Bounding an observable with 2-RDM conditions: 5 electrons in 5 orbitals of CH₂=N···H···BeH with H1 1.14 Å from N and 1.68 Å from Be

The reacting complex CH₂=N···H···BeH, with H1 1.14 Å from N and 1.68 Å from Be, in a straight line. Bond lengths in Å: N–C 1.25. We keep 5 electrons in 5 localized ROHF/6-31G* orbitals of the doublet, and freeze the other 16. Filled in the mean field: 1 = σ(H1–N), 2 = π(N–C). Half filled: 3 = sp(N) − sp(Be). Empty: 4 = π*(N–C), 5 = σ*(N–H1–Be).

H = Σ h_pq E_pq + ½ Σ (pq|rs)(E_pq E_rs − δ_qr E_ps), where E_pq = a_p†a_q + b_p†b_q, and a and b annihilate up and down electrons. Our bounds are for this finite model, defined by these rounded integrals, with h_pq = h_qp, (pq|rs) = (qp|rs) = (rs|pq) and all others zero. All energies are in millihartree.
h11 = −2531, h22 = −2003, h33 = −1486, h44 = −1651, h55 = −1460, h13 = −220, h15 = −36, h24 = −304, h35 = −325
(11|11) = 664, (11|22) = 412, (11|33) = 378, (11|44) = 408, (11|55) = 628, (22|22) = 503, (22|33) = 256, (22|44) = 505, (22|55) = 376, (33|33) = 391, (33|44) = 252, (33|55) = 390, (44|44) = 541, (44|55) = 374, (55|55) = 654
(12|12) = 18, (13|13) = 72, (14|14) = 18, (15|15) = 151, (23|23) = 4, (24|24) = 151, (25|25) = 10, (34|34) = 5, (35|35) = 64, (45|45) = 12
(11|13) = 83, (11|15) = −36, (11|24) = 117, (11|35) = 107, (22|13) = 86, (22|15) = 64, (22|24) = 41, (22|35) = 88, (33|13) = −26, (33|15) = −18, (33|24) = 47, (33|35) = −9, (44|13) = 88, (44|15) = 70, (44|24) = 18, (44|35) = 91, (55|13) = 46, (55|15) = −82, (55|24) = 108, (55|35) = 89
(12|14) = 17, (12|23) = 8, (12|25) = 11, (12|34) = 8, (12|45) = 12, (13|15) = 59, (13|24) = 38, (13|35) = 53, (14|23) = 7, (14|25) = 11, (14|34) = 8, (14|45) = 13, (15|24) = 36, (15|35) = 24, (23|25) = 6, (23|34) = 4, (23|45) = 6, (24|35) = 39, (25|34) = 6, (25|45) = 11, (34|45) = 7

We want two-sided bounds on A = n1, the number of electrons in σ(H1–N), in the lowest doublet. Which conditions matter for it? The variational 2-RDM (two-electron reduced density matrix) lower bound, or bootstrap, is a semidefinite program. Its unknowns are the one- and two-body moments (expectation values), and it minimizes ⟨H⟩ under conditions that the true state meets. The moments that it finds, the minimizer, need not be those of any state. They can be taken real, and averaged over spin rotations and the changes of orbitals' signs that leave H unchanged. For an open shell, averaging over rotations makes the program smaller but the bound weaker. We start with the sum rules ⟨N⟩ = 5, ⟨E_pq N⟩ = 5⟨E_pq⟩ and ⟨S²⟩ = ¾, and with ⟨O†O⟩ ≥ 0 for every O that removes two electrons (the P condition), adds two (Q) or moves one (G). To bound A, we minimize ⟨A⟩ or ⟨−A⟩ instead, with the ceiling ⟨H⟩ ≤ −6636.33, which is just above the energy of CI in the configurations 22100, 20120, 02102, 12101, 11210, 02201, 11111, 21110, 21011, 12200, 10121 and 00122. We build several such CI states with the help of the exact eigenvector, and pick one with a small error. At each step we try further conditions, going on to larger ones, up to a limit, if none gains much. We shortlist them by their results, and from that list keep the cheapest that narrows the range at least three quarters as much as the best. Tables also give the gain in the energy bound.

For orbital 1, say, α1 = a1†a1, β1 = b1†b1, α1′ = 1 − α1, n1 = E11, m1 = 2 − n1, S1 is its spin, and z1, s1 and d1 project on zero, single and double occupation. A configuration lists the number of electrons in each orbital. We compare with a trial state, here the lowest doublet eigenvector, at −6637.009. Its main configurations, with their weights rounded down, are 22100 94.6%, 20120 3.6%, 02102 0.54%, 12101 0.42%, 11210 0.14%, 02201 0.13%. Numbers are computed in floating point unless they are called proved. Proved bounds are rounded outwards. Unproved energies and gains can be off by 1 in their last digit, as we round them so that they add up. Working uses the printed numbers, an expectation value given without working uses the unrounded moments, and a 0 may be a small number rounded.

The trial state has ⟨A⟩ = 1.9776. Adding λA to H, made Hermitian, would change its energy by λ⟨A⟩ − ½χλ² to second order, with χ = 0.0485 per hartree. So actual states with a small extra energy g can shift ⟨A⟩ by about √(2χg). P, Q and G bound the energy by −6643.131, which is g = 6.801 below the ceiling, and that suggests a range of ±0.0257. Diagonalizing H + λA for all λ shows that actual doublet states within that g shift it by −0.0344 and +0.0182 at most.

Step 1. The range is 1.9384 to 1.9941, a width of 0.0557. We always look at the end that is further from the trial state's value. Here that is the lower end, the minimizer of ⟨A⟩. We show a few of the moments, rounded, in units of 10⁻⁴. We mostly pick ones that differ a lot from the trial state's, or that A or a test below depends on.
moment | meaning | trial state | minimizer
d5 | σ*(N–H1–Be) doubly occupied | 59 | 186
m1 | holes in σ(H1–N) | 224 | 616
n1 | electrons in σ(H1–N) | 19776 | 19384
S2·S3 | spin correlation of π(N–C) and orbital 3 | −3 | 125
E31 | an electron from σ(H1–N) to orbital 3 | −252 | −917
E51² | a pair from σ(H1–N) to σ*(N–H1–Be) | −1504 | −2317
E53m1 | an electron from orbital 3 to σ*(N–H1–Be), times holes in σ(H1–N) | 96 | 316
Against the trial state, the minimizer changes the terms of H that move no electrons by +36.70. Among the others, it saves most on moving a pair from σ(H1–N) to σ*(N–H1–Be) (−12.28), then an electron from σ(H1–N) to σ*(N–H1–Be) (−8.10), then an electron from orbital 3 to σ*(N–H1–Be) (−4.36).

In the first two steps we search separately for broken equations ⟨[H, E_pq]⟩ = 0, and may reserve a numbered test for one of them, even if other kinds of test promise more. To find the other numbered tests, we scan thousands of simple inequalities at the minimizer, and pick a few that it breaks, favouring short ones with a large estimated gain.

(1) An eigenstate's energy doesn't change to first order when σ(H1–N) is rotated into orbital 3, so ⟨[H, E31]⟩ = 0. We write out the commutator's largest terms, with the moments as plain numbers, and add the others last.
⟨[H, E31]⟩ = ⟨605 E31 − 175 E31E53 + 27 − 26 s3 − 131 E31n3 + 84 n4 − 82 m2 + …⟩ = 605(−0.0917) − 175(−0.1556) + 27 − 26(0.978) − 131(−0.088) + 84(0.0914) − 82(0.0887) + (−10.28) ≈ −25.02, which is impossible.

(2) Let T = S2 + S4, the spin of π(N–C) and π*(N–C), and R = S − T. They must couple to spin ½, so T·S = ½(S² + T² − R²) is 0 if T² = 0, and otherwise has these ranges: T² = ¾, −¼ to ¾; T² = 2, −½ to 1. So T² − T·S ≥ 0.
⟨T·R⟩ = ⟨S1·S2 + S2·S3 + S2·S5 + S1·S4 + S3·S4 + S4·S5⟩ = −35 + 125 + 8 + 40 + 57 + (−32) = 163
With T·S = T² + T·R, ⟨T² − T·S⟩ = ⟨−T·R⟩ = −163, which is impossible. The trial state gives 25.

(3) The spin of orbital 3 can couple to σ*(N–H1–Be) only while that holds one electron, and S3·S5 is −¾ in a singlet and ¼ in a triplet. So S3·S5 ≥ −¾ s5.
⟨¾ s5 + S3·S5⟩ = ¾(43) + (−164) ≈ −132, which is impossible. The trial state gives 35.

Erdahl's T1 condition is ⟨O†O + OO†⟩ ≥ 0 for any sum O of products of three annihilators. The three-body terms cancel. Braces limit O to some orbitals. Three sets in braces give the orbitals for each of O's three factors. Doublet or quartet limits O to that spin. The Brillouin conditions are ⟨[H, E_pq]⟩ = 0, which holds in any eigenstate.
A condition's cost is its number of Lagrange multipliers: one for an equation or inequality, and r(r + 1)/2 for each spin block with r rows, which makes 1000 for P, Q and G.
To search for good orbitals for a type of condition, we estimate the gains of many choices for the end that we look at, solve with up to three of the most promising, and list the best for that end. Other candidates may just take the orbitals of a numbered test. In all we solve with 10 conditions, and list 8.
condition | cost | energy gain | least ⟨A⟩ | greatest ⟨A⟩ | width
(1) alone | 1 | 0.000 | 1.9405 | 1.9938 | 0.0533
(2) alone | 1 | 0.637 | 1.9397 | 1.9938 | 0.0541
T1 on {2,4} | 3 | 0.000 | 1.9385 | 1.9941 | 0.0556
Brillouin conditions | 10 | 0.000 | 1.9406 | 1.9937 | 0.0531
(2) for every choice of orbitals | 10 | 0.649 | 1.9400 | 1.9938 | 0.0538
(3) for every choice of orbitals | 20 | 0.424 | 1.9400 | 1.9937 | 0.0537
doublet T1 on {4}{1,3}{2,4} | 21 | 0.861 | 1.9411 | 1.9934 | 0.0523
T1 on {1,3}{1,5}{1,5} | 22 | 1.582 | 1.9439 | 1.9929 | 0.0490
The Brillouin conditions close 0% of the energy gap, and 5% of the range. We keep T1 on {1,3}{1,5}{1,5}.

Step 2. We look at the lower end, the minimizer of ⟨A⟩.
moment | meaning | trial state | minimizer
m1 | holes in σ(H1–N) | 224 | 561
n1 | electrons in σ(H1–N) | 19776 | 19439
m1n5 | holes in σ(H1–N) times electrons in σ*(N–H1–Be) | 320 | 712
n4n5 | electrons in π*(N–C) times electrons in σ*(N–H1–Be) | 39 | 255
E51² | a pair from σ(H1–N) to σ*(N–H1–Be) | −1504 | −2241

T2 is like T1, but for products of a creator followed by two annihilators.
(4) This tests the amplitude for moving a pair from π(N–C) to π*(N–C) with the T2 operators u = b5†a2a4, v = b4†a2a5 and w = b2†a4a5, writing (u,v) for ⟨u†v + vu†⟩.
(u,u) = ⟨α2α4β5′ + α2′α4′β5⟩ = ⟨½ n4 − ¼ m2n4 + ¼ m2n5 − ¼ n4n5 + ⅓ S2·S4 + ⅓ S2·S5 + ⅓ S4·S5⟩ = ½(926) − ¼(1682) + ¼(143) − ¼(255) + ⅓(−35) + ⅓(17) + ⅓(−77) ≈ −17.2, which is already impossible
(v,v) = ⟨α2β4′α5 + α2′β4α5′⟩ = ⟨½ n5 + ¼ m2n4 − ¼ m2n5 − ¼ n4n5 + ⅓ S2·S4 + ⅓ S2·S5 + ⅓ S4·S5⟩ = ½(394) + ¼(1682) − ¼(143) − ¼(255) + ⅓(−35) + ⅓(17) + ⅓(−77) ≈ 486
(w,w) = ⟨β2′α4α5 + β2α4′α5′⟩ = ⟨1 − ½ m2 − ½ n4 − ½ n5 + ¼ m2n4 + ¼ m2n5 + ¼ n4n5 + ⅓ S2·S4 + ⅓ S2·S5 + ⅓ S4·S5⟩ = 10000 − ½(871) − ½(926) − ½(394) + ¼(1682) + ¼(143) + ¼(255) + ⅓(−35) + ⅓(17) + ⅓(−77) ≈ 9393
(u,v) = ⟨−a5†b5†b4a4⟩ = ⟨−½ E54²⟩ = −½(108) = −54
(u,w) = ⟨a5†b5†b2a2⟩ = ⟨½ E52²⟩ = ½(−100) = −50
(v,w) = ⟨−a4†b4†b2a2⟩ = ⟨−½ E42²⟩ = −½(−3801) = 1900.5
For O = 14u + 5v − w, (O,O) = 196(−17.2) + 25(486) + 9393 + 140(−54) − 28(−50) − 10(1900.5) ≈ −6993, which is impossible. The trial state gives 2181.

(5) X = m1 − n5, or 2 less the electrons in σ(H1–N) and σ*(N–H1–Be), takes integer values, so X² ≥ X.
⟨X⟩ = ⟨m1 − n5⟩ = 561 − 394 = 167
⟨X²⟩ = ⟨m1 + n5 + 2 z1 + 2 d5 − 2 m1n5⟩ = 561 + 394 + 2(178) + 2(132) − 2(712) = 151
⟨½X(X − 1)⟩ = ½(151) − ½(167) = −8, which is impossible. The trial state gives 12.6.

T2′ extends T2 by letting each of its two squares add its own single annihilators, on any of the same orbitals, to O. We can ask that a few orbitals have a positive reduced density matrix, with only the electron numbers and spins that the other orbitals can complete. Its higher moments are new unknowns, shared with any other condition on those orbitals.
We solve with 22 conditions, and list 10. From a long list like this one we also drop some at random, but never the best of all for that end.
condition | cost | energy gain | least ⟨A⟩ | greatest ⟨A⟩ | width
(5) alone | 1 | 0.000 | 1.9441 | 1.9929 | 0.0488
(4) with any coefficients | 6 | 0.088 | 1.9444 | 1.9928 | 0.0484
Brillouin conditions | 10 | 0.000 | 1.9460 | 1.9926 | 0.0466
doublet T2 on {1,3,5}†{4}{2,4} | 45 | 0.268 | 1.9448 | 1.9925 | 0.0477
density matrix of {2,4,5} | 103 | 0.167 | 1.9451 | 1.9928 | 0.0477
quartet T2 on {2,4,5}†{1,4,5}{2,4,5} | 171 | 0.146 | 1.9447 | 1.9928 | 0.0481
density matrices of {1,3,5}, {1,4,5} and {2,4,5} | 309 | 0.887 | 1.9486 | 1.9919 | 0.0433
density matrices of {1,3,5}, {1,4,5}, {2,3,4} and {2,4,5} | 412 | 1.148 | 1.9498 | 1.9915 | 0.0417
all of T1 | 875 | 3.266 | 1.9591 | 1.9884 | 0.0293
T2′ on {1,3,4,5}†{2,4}{1,2,4} | 981 | 0.798 | 1.9470 | 1.9920 | 0.0450
We keep all of T1.

Step 3. We look at the lower end, the minimizer of ⟨A⟩.
moment | meaning | trial state | minimizer
m1 | holes in σ(H1–N) | 224 | 409
n1 | electrons in σ(H1–N) | 19776 | 19591
n5 | electrons in σ*(N–H1–Be) | 201 | 301
E51 | an electron from σ(H1–N) to σ*(N–H1–Be) | −68 | −89
E51² | a pair from σ(H1–N) to σ*(N–H1–Be) | −1504 | −1911

We solve with 21 conditions, and list 10.
condition | cost | energy gain | least ⟨A⟩ | greatest ⟨A⟩ | width
Brillouin conditions | 10 | 0.000 | 1.9597 | 1.9882 | 0.0285
T1 on {1,2,3} | 37 | 0.000 | 1.9591 | 1.9884 | 0.0293
density matrix of {1,3,5} | 103 | 0.086 | 1.9602 | 1.9882 | 0.0280
T1 on {1,2,3,4} | 220 | 0.000 | 1.9591 | 1.9884 | 0.0293
density matrices of {1,2,3}, {1,2,4}, {1,2,5} and {1,3,5} | 412 | 0.110 | 1.9603 | 1.9882 | 0.0279
quartet T2 on {1,2,3,4,5}†{1,4,5}{3,4,5} | 465 | 0.236 | 1.9613 | 1.9879 | 0.0266
T2 on {1,2,3,4,5}†{5}{1,3,4} | 585 | 0.047 | 1.9604 | 1.9884 | 0.0280
T2′ on {1,3,5} | 606 | 0.028 | 1.9595 | 1.9884 | 0.0289
density matrix of {1,3,4,5} | 750 | 0.526 | 1.9632 | 1.9873 | 0.0241
quartet T2 | 1275 | 0.300 | 1.9616 | 1.9877 | 0.0261
We keep the density matrix of {1,3,4,5}.

For comparison, we add whole conditions to P, Q and G in place of ours.
condition | cost | energy gap | width | width with the Brillouin conditions too
all of T1 | 875 | 1.274 | 0.0293 | 0.0285
all of T2′ | 10455 | 0.180 | 0.0185 | 0.0179

For the member of the multiplet with Sz = S, which S₊ annihilates, instead of the average over rotations, P, Q and G alone would cost 2795 and leave an energy gap of 2.276.

For the conditions that we kept, the Lagrange multipliers write A and −A as constants plus terms with nonnegative expectation values (sum-of-squares certificates, too long to print). Rounding them and the trial state, checking in exact arithmetic and rounding the result outwards proves 1.9632 ≤ ⟨A⟩ ≤ 1.9874.